Bounds from closed walks for the mass-imbalanced Hubbard model on a chain with four-rings, hexagons and five sites per cell at n = 1

Spin-½ electrons move on an infinite one-dimensional lattice with sites A, B, C, D and E in each cell. Each cell's bonds, with the far end's cell offset in brackets, are of four types:
  α: A–D, B–D
  β: A–E, B–E
  γ: C–E
  δ: D–E(1), E–D(1)
Coordination numbers are 2 for A and B, 1 for C, 4 for D, and 5 for E.

  H = Σ_bonds [−t↑ T↑_ij − t↓ T↓_ij] + Σ_sites U d_i,

with T↑_ij = c†_i↑ c_j↑ + h.c., T↓_ij = c†_i↓ c_j↓ + h.c., n_i = n_i↑ + n_i↓ and d_i = n_i↑ n_i↓. Here t↑ = 1, t↓ = 0.5 and U = 3. There is n = 1 electron per site, with any magnetization, and e is the ground-state energy per site. What do closed walks prove about e and ⟨d⟩?

Bounds are rounded outwards (lower ones down, upper ones up). Gaps come from the printed bounds, as does the percentage after “at least”, which is rounded down.

The Langer–Mattis bound. The lattice is bipartite, so averaging over particle–hole conjugation makes every ⟨n_iσ⟩ = ½. Then b_iσ = (2n_i,−σ − 1)c_iσ has {b, b†} = 1 and ⟨{c, b†}⟩ = 0, so c and b obey Pauli's principle as two orbitals would. Since d = (c†b + b†c)/4 + n_σ/2, H is quadratic in them apart from U/4 per site, and a level ε of the spin-up hopping matrix gives the block [[ε, 0.5], [0.5, 0]] for spin up and 0.5 times that for spin down, with U shared in the ratio of the hoppings. Filling the negative levels gives
  e ≥ 0.75 − avg √(0.5625ε² + 0.5625),
where avg is the mean over that matrix's spectrum. The Fermi sea of the mean hopping in a staggered magnetic field ±Δ has ⟨d_i⟩ = ¼ − m_i², m_i being its staggered shift of ⟨n_i↑⟩. With |U|m² ≥ 2Δm − Δ²/|U|,
  e ≤ 0.75 + Δ²/3 − avg √(0.5625ε² + Δ²).

At wave number k the levels solve ε⁵ − (7 + 2 cos 2k)ε³ + (8 cos k)ε² + 2ε = 0. Let w count the walks of j steps to each site. Then Σw², averaged over the start, is M_2j = avg ε^2j.
  From A (and likewise B), by j:
    1: 1 on D, E. Σw² = 2.
    2: 2 on A, B; 1 on D(−1), E(−1), C, D(1), E(1). Σw² = 13.
    3: 7 on E; 6 on D; 2 on A(−1), B(−1), A(1), B(1); 1 on D(−2), E(−2), C(−1), C(1), D(2), E(2). Σw² = 107.
    4: 13 on A, B; 12 on D(−1), E(−1), D(1), E(1); 7 on C; 2 on A(−2), B(−2), A(2), B(2); 1 on D(−3), E(−3), C(−2), C(2), D(3), E(3). Σw² = 985.
  From C, by j:
    1: 1 on E. Σw² = 1.
    2: 1 on D(−1), A, B, C, D(1). Σw² = 5.
    3: 5 on E; 2 on D; 1 on E(−2), A(−1), B(−1), A(1), B(1), E(2). Σw² = 35.
    4: 8 on D(−1), D(1); 7 on A, B; 5 on C; 4 on E(−1), E(1); 1 on D(−3), A(−2), B(−2), C(−2), A(2), B(2), C(2), D(3). Σw² = 291.
    5: 35 on E; 22 on D; 12 on E(−2), A(−1), B(−1), A(1), B(1), E(2); 6 on D(−2), D(2); 4 on C(−1), C(1); 1 on E(−4), A(−3), B(−3), A(3), B(3), E(4). Σw² = 2683.
  From D, by j:
    1: 1 on E(−1), A, B, E(1). Σw² = 4.
    2: 4 on D; 2 on E; 1 on D(−2), A(−1), B(−1), C(−1), A(1), B(1), C(1), D(2). Σw² = 28.
    3: 8 on E(−1), E(1); 6 on A, B; 4 on D(−1), D(1); 2 on C; 1 on E(−3), A(−2), B(−2), A(2), B(2), E(3). Σw² = 242.
    4: 28 on D; 22 on E; 12 on A(−1), B(−1), A(1), B(1); 11 on D(−2), D(2); 8 on C(−1), C(1); 6 on E(−2), E(2); 1 on D(−4), A(−3), B(−3), C(−3), A(3), B(3), C(3), D(4). Σw² = 2294.
  From E, by j:
    1: 1 on D(−1), A, B, C, D(1). Σw² = 5.
    2: 5 on E; 2 on D; 1 on E(−2), A(−1), B(−1), A(1), B(1), E(2). Σw² = 35.
    3: 8 on D(−1), D(1); 7 on A, B; 5 on C; 4 on E(−1), E(1); 1 on D(−3), A(−2), B(−2), C(−2), A(2), B(2), C(2), D(3). Σw² = 291.
    4: 35 on E; 22 on D; 12 on E(−2), A(−1), B(−1), A(1), B(1), E(2); 6 on D(−2), D(2); 4 on C(−1), C(1); 1 on E(−4), A(−3), B(−3), A(3), B(3), E(4). Σw² = 2683.
Carried on to j = 6, this gives M_2 = (2 × 2 + 1 + 4 + 5)/5 = 2.8, M_4 = (2 × 13 + 5 + 28 + 35)/5 = 18.8, M_6 = (2 × 107 + 35 + 242 + 291)/5 = 156.4, M_8 = (2 × 985 + 291 + 2294 + 2683)/5 = 1447.6, M_10 = 14178.8 and M_12 = 143406.8.

In x = ε², the square root has negative even derivatives and positive odd ones. So Gauss's quadrature overestimates its mean, and Radau's, with an extra node at x = 0, underestimates it.
  One Gauss node, at M_2: e ≥ 0.75 − √(0.5625 × 2.8 + 0.5625) ≥ −0.7121.
  One Radau node, at M_4/M_2 = 47/7 with weight M_2²/M_4 = 98/235, and Δ = 1.2: 0.75 + 0.48 − (137/235) × 1.2 − (98/235)√(0.5625 × 47/7 + 1.44) gives e ≤ −0.4220.
More nodes are zeros of the orthogonal polynomials P_(j+1) = εP_j − a_j P_(j−1), with a_j = 2.8, 137/35, 2640/959, 67039/18084, ≈1.8433, ≈3.4208. Numbers marked ≈ are rounded from exact fractions, which the later steps use. An equation with ≈ has rounded coefficients, and the nodes solve the exact one. Each sum is of weight × square root, and its bound is certified from unrounded values.
  Gauss, to M_6: 137x² − 1297x + 1056 = 0 at 0.89969 and 8.56747; 0.75217 × 1.03372 + 0.24783 × 2.31985 ≈ 1.35246, so e ≥ −0.6025.
  Radau, to M_8, Δ = 1.16: 132x² − 1739x + 4303 = 0 at 3.30205 and 9.87219; 0.44513 × 1.16000 + 0.40757 × 1.78969 + 0.14730 × 2.62654 ≈ 1.63266, so e ≤ −0.4341.
  Gauss, to M_10: 9577x³ − 143823x² + 479322x − 136072 = 0 at 0.31259, 4.41883 and 10.28612; 0.56353 × 0.85926 + 0.31799 × 1.74588 + 0.11848 × 2.51961 ≈ 1.33791, so e ≥ −0.5880.
  Radau, to M_12, Δ = 1.16: x³ − 18.438x² + 95.115x − 125.72 ≈ 0 at 2.03777, 5.84448 and 10.55604; 0.39482 × 1.16000 + 0.31501 × 1.57856 + 0.19207 × 2.15247 + 0.09810 × 2.69877 ≈ 1.63343, so e ≤ −0.4348.
Walks of 16 steps give −0.5860 ≤ e ≤ −0.4349, and of 24 or 32 steps give −0.5856 ≤ e ≤ −0.4349, in <0.1 s. By Radau's rule the lower formula is at most −0.5855.

Anderson's bound instead spreads one cell of H − μN over equivalent terms of an operator h on the sites A0 B0 C0 D0 E0 D1, numbered from 1, and takes its lowest level over all particle numbers. Sites are named by position, so B1 is site B of cell 1. The best weights, at μ = 1.5, round to
  h = −(T↓_14 + T↓_24)/2 − (T↓_15 + T↓_25)/2 − 0.5 T↓_35 − T↓_56 − 2(T↑_14 + T↑_24)/2 − 2(T↑_15 + T↑_25)/2 − T↑_35 − 2 T↑_56 + 6(d_1 + d_2)/2 + 3 d_3 + 0.77 d_4 + 2.23 d_6 + 3 d_5 − 3(n_1 + n_2)/2 − 1.5 n_3 − 0.38 n_4 − 1.12 n_6 − 1.5 n_5.
With 0, 1, 2, … electrons the lowest levels are about 0.00, −4.15, −6.35, −8.32, −9.69, −10.65, −11.190, −10.65, −9.69, −8.32, −6.35, −4.14, 0.00. The proved minimum gives e ≥ [−11.1900 + 1.5 × 5]/5 = −0.7380.
Below, U varies, and the best bounds' gap is relative to |upper bound|.
U | Langer–Mattis | cluster | upper bound | gap
0.75 | −0.8319 | −1.0405 | −0.7842 | 6.1%
1.5 | −0.7324 | −0.9247 | −0.6389 | 15%
3 | −0.5856 | −0.7380 | −0.4349 | 35%
6 | −0.4055 | −0.4975 | −0.2479 | 64%
12 | −0.2403 | −0.2837 | −0.1292 | 86%
The cluster is better in no row. At large U the two formulas tend to −3.15/|U| and −1.575/|U|.

At U = 3, a matrix-product state of bond dimension 100 improves the upper bound to −0.4935, so at least 38% of the gap between the two 32-step bounds lies on the upper side. Thus −0.5856 ≤ e ≤ −0.4935. The lower bound comes from walks of 32 steps, by a separate certificate that is not shown. Since e is concave in U with slope ⟨d⟩, the chord to U = 6 gives ⟨d⟩ ≥ (−0.4055 + 0.4935)/3 ≥ 0.029, and that to U = 0.75 gives ⟨d⟩ ≤ (−0.4935 + 0.8319)/2.25 ≤ 0.151. Uncertified, the lower formula's slope is 0.081, and the best trial state has 0.098.